Free energy of a spin-1/2 Heisenberg cluster on a sawtooth ring of 6 triangles

Quantum spins a, b, c, d, e, f, g, h, i, j, k, l of size 1/2 have H = ΣJ S·S′ = a·b + a·l + b·c + c·d + d·e + e·f + f·g + g·h + h·i + i·j + j·k + k·l − (a·c + a·k + c·e + e·g + g·i + i·k). With ħ and Boltzmann's constant 1, bound F = −T ln Z at T = 1.

Bounds are rounded outwards (lower ones down, upper ones up), and the gaps between them come from the printed numbers.

There are 2¹² = 4096 states. With X = S(S + 1) = 3/4, the means mₙ of Hⁿ over them are m₁ = 0, m₂ = ΣJ²XX′/3 = (12×(3/4)² + 6×(3/4)²)/3 = 27/8 and, with six triangles, abc, akl, cde, efg, ghi and ijk, m₃ = (2/3)ΣΠ(JX) − ΣJ³XX′/6 = (2/3)(−6×27/64) − (27/8)/6 = −9/4. Exact integer traces give the next ones as 243/8, −495/8, 28665/64, −408555/256.

Adding angular momenta, b·(a + c) ≥ −1, −c·(a + e) ≥ −1/2, −k·(a + i) ≥ −1/2, l·(a + k) ≥ −1, d·(c + e) ≥ −1, f·(e + g) ≥ −1, −g·(e + i) ≥ −1/2, h·(g + i) ≥ −1 and j·(i + k) ≥ −1, so H ≥ −15/2. Likewise b·(a + c) ≤ 1/2, −c·(a + e) ≤ 1, −k·(a + i) ≤ 1, l·(a + k) ≤ 1/2, d·(c + e) ≤ 1/2, f·(e + g) ≤ 1/2, −g·(e + i) ≤ 1, h·(g + i) ≤ 1/2 and j·(i + k) ≤ 1/2, so H ≤ 6.

Z/4096 is the mean over the spectrum of φ(x) = exp(−x), whose derivatives alternate in sign. A Gauss, Radau or Lobatto rule replaces the spectrum by a few weighted nodes with the same first K moments. It fixes none, one or both of those two ends as nodes, and the others are the roots of an orthogonal polynomial. By Hermite's remainder it overestimates Z if it has a node at −15/2, and otherwise underestimates it.
K = 2: Radau gives (3/53) φ(−15/2) + (50/53) φ(9/20) ≈ 102.3 + 0.6, so F ≥ −12.952.
   Radau gives (32/35) φ(−9/16) + (3/35) φ(6) ≈ 1.6046 + 0.0002, so F ≤ −8.790.
K = 3: Lobatto gives (293/9900) φ(−15/2) + 0.9230 φ(−5/74) + (383/8082) φ(6) ≈ 53.51 + 0.99 + 0.0001, so F ≥ −12.316.
   Gauss, from the roots of 24x² + 16x − 81, gives 0.41074 φ((−4 − √502)/12) + 0.5893 φ((−4 + √502)/12) ≈ 3.709 + 0.127, so F ≤ −9.662.
K = 4: Radau, from the roots of 1532x² − 222x − 4611, gives 0.006722 φ(−15/2) + 0.502844 φ(−1.66393) + 0.4904 φ(1.809) ≈ 12.15 + 2.66 + 0.08, so F ≥ −11.019.
   Radau, from the roots of 293x² + 444x − 849, gives 0.31154 φ(−2.6209) + 0.67715 φ(1.106) + 0.011314 φ(6) ≈ 4.283 + 0.224 + 3×10⁻⁵, so F ≤ −9.823.
K = 5: Lobatto, from the roots of 16403x² + 10064x − 48529, gives 0.004074 φ(−15/2) + 0.4095 φ(−2.054) + 0.58045 φ(1.4404) + 0.005939 φ(6) ≈ 7.366 + 3.194 + 0.137 + 1×10⁻⁵, so F ≥ −10.688.
   Gauss, from the roots of 373x³ + 726x² − 2873x − 1611, gives 0.11555 φ(−3.709) + 0.56816 φ(−0.5119) + 0.31629 φ(2.275) ≈ 4.716 + 0.948 + 0.033, so F ≤ −10.057.
K = 6: Radau, from the roots of x³ + 0.85494x² − 7.5443x − 1.0340, gives 0.001253 φ(−15/2) + 0.17595 φ(−3.1475) + 0.5596 φ(−0.1353) + 0.2632 φ(2.428) ≈ 2.265 + 4.096 + 0.641 + 0.023, so F ≥ −10.268.
   Radau, from the roots of x³ + 2.8643x² − 6.3114x − 6.9789, gives 0.084205 φ(−4.0051) + 0.5245 φ(−0.8676) + 0.3897 φ(2.008) + 0.001598 φ(6) ≈ 4.621 + 1.249 + 0.052 + 4×10⁻⁶, so F ≤ −10.096.

Twenty traces took 34 s. Gaps are relative to −T ln 4096 − F, which is 1.83 at the last row's midpoint, and some odd K are skipped.
K | F ≥ | F ≤ | gap
6 | −10.268 | −10.096 | 9.4%
7 | −10.211 | −10.140 | 3.9%
8 | −10.162 | −10.146 | 0.87%
9 | −10.1566 | −10.1517 | 0.27%
10 | −10.15327 | −10.15234 | 0.051%
12 | −10.152782 | −10.152741 | 0.0022%
14 | −10.1527613 | −10.1527600 | 7.1×10⁻⁵%
For the lower bound at K = 6, the bond-by-bond floor −21/2 gives −10.605, and the floor −6.60 from a certified diagonalization gives −10.218.

The susceptibility has χT = tr M²e^(−H/T)/Z, with M = ΣSᶻ. The same rules bound that trace, on the spectrum weighted by M², and it is divided by the opposite bound on Z. The mean of M² over all states is ΣX/3 = 3, that of M²H is (2/9)ΣJXX′ = 3/4, and higher powers of H give 69/8, 3/4, 489/8, −6519/128. With K = 12:
T | F ≥ | F ≤ | χT ≥ | χT ≤
4 | −33.714 | −33.713 | 2.767 | 2.768
2 | −17.548 | −17.547 | 2.458 | 2.459
1 | −10.153 | −10.152 | 1.773 | 1.774
1/2 | −7.43 | −7.41 | 0.82 | 0.89
1/4 | −7.06 | −6.62 | 0.05 | 3.15